The critical coupling of an exponential well

A particle in three dimensions has H = p² − λv, with ħ = 1, v = q(1 − q)³ and q = e^(−r). Enclose the coupling λ₁ above which it has a negative level.

Bounds are rounded outwards (lower ones down, upper ones up), and β is rounded up. Gaps and percentages come from the rounded numbers as printed.

The lowest state is an s wave. Let f = rψ, which vanishes at r = 0 and is bounded at zero energy. Let G invert f ↦ −f″; here Gqⁿ = (1 − qⁿ)/n². Then 1/λ₁ is the top eigenvalue of the positive Birman–Schwinger operator K = Gv. The trace of K is ∫rv dr = 25/48, so λ₁ ≥ 48/25 = 1.92.

For f > 0 and g = Kf, −g″ = vf, so Barta's inequality and the Rayleigh quotient of g give inf f/g ≤ λ₁ ≤ ∫vfg/∫vg². Integrals use ∫qⁿ dr = 1/n.

With f = 1 − q, vf = q − 4q² + 6q³ − 4q⁴ + q⁵ and g = (1/300)h, where h = 137 − 300q + 300q² − 200q³ + 75q⁴ − 12q⁵.
  (137 − 163q + 137q² − 63q³ + 12q⁴)(f/g − 13/6) = 19/6 + 2119q/6 − 1781q²/6 + 273q³/2 − 26q⁴ = q(1 − q)[26(q − 17/8)² + 6617/96] + 1001q/6 + 19/6 ≥ 0
  ∫vfh = 137 − 424 + 774 − 937 + 4012/5 − 502 + 1598/7 − 143/2 + 41/3 − 6/5 = 4127/210
  ∫vh² = 18769 − 138507/2 + 158369 − 1016769/4 + 306750 − 289423 + 1523514/7 − 524607/4 + 188971/3 − 47375/2 + 6729 − 5419/4 + 2232/13 − 72/7 = 2567125/1092
So λ₁ ≥ 13/6 > 2.1666 and λ₁ ≤ 300·(4127/210)/(2567125/1092) < 2.5080.

By the trace, K's other eigenvalues are at most 25/48 − 513425/1287624 ≤ 0.13 = β. This f has ∫vf² = 1 − 5/2 + 10/3 − 5/2 + 1 − 1/6 = 1/6, and Temple's inequality for K gives λ₁ ≥ (∫vfg − β∫vf²)/(∫vg² − β∫vfg) = (4127/63000 − 0.13·(1/6))/(20537/786240 − 0.13·(4127/63000)) > 2.4903.

So 2.4903 ≤ λ₁ ≤ 2.5080, a gap of 0.71% of λ₁ itself. Numerically (uncertified) λ₁ ≈ 2.50284. On the same scale the lower bounds 1.9200, 2.1666 and 2.4903 miss it by 23%, 13% and 0.50%, and the upper by 0.21%.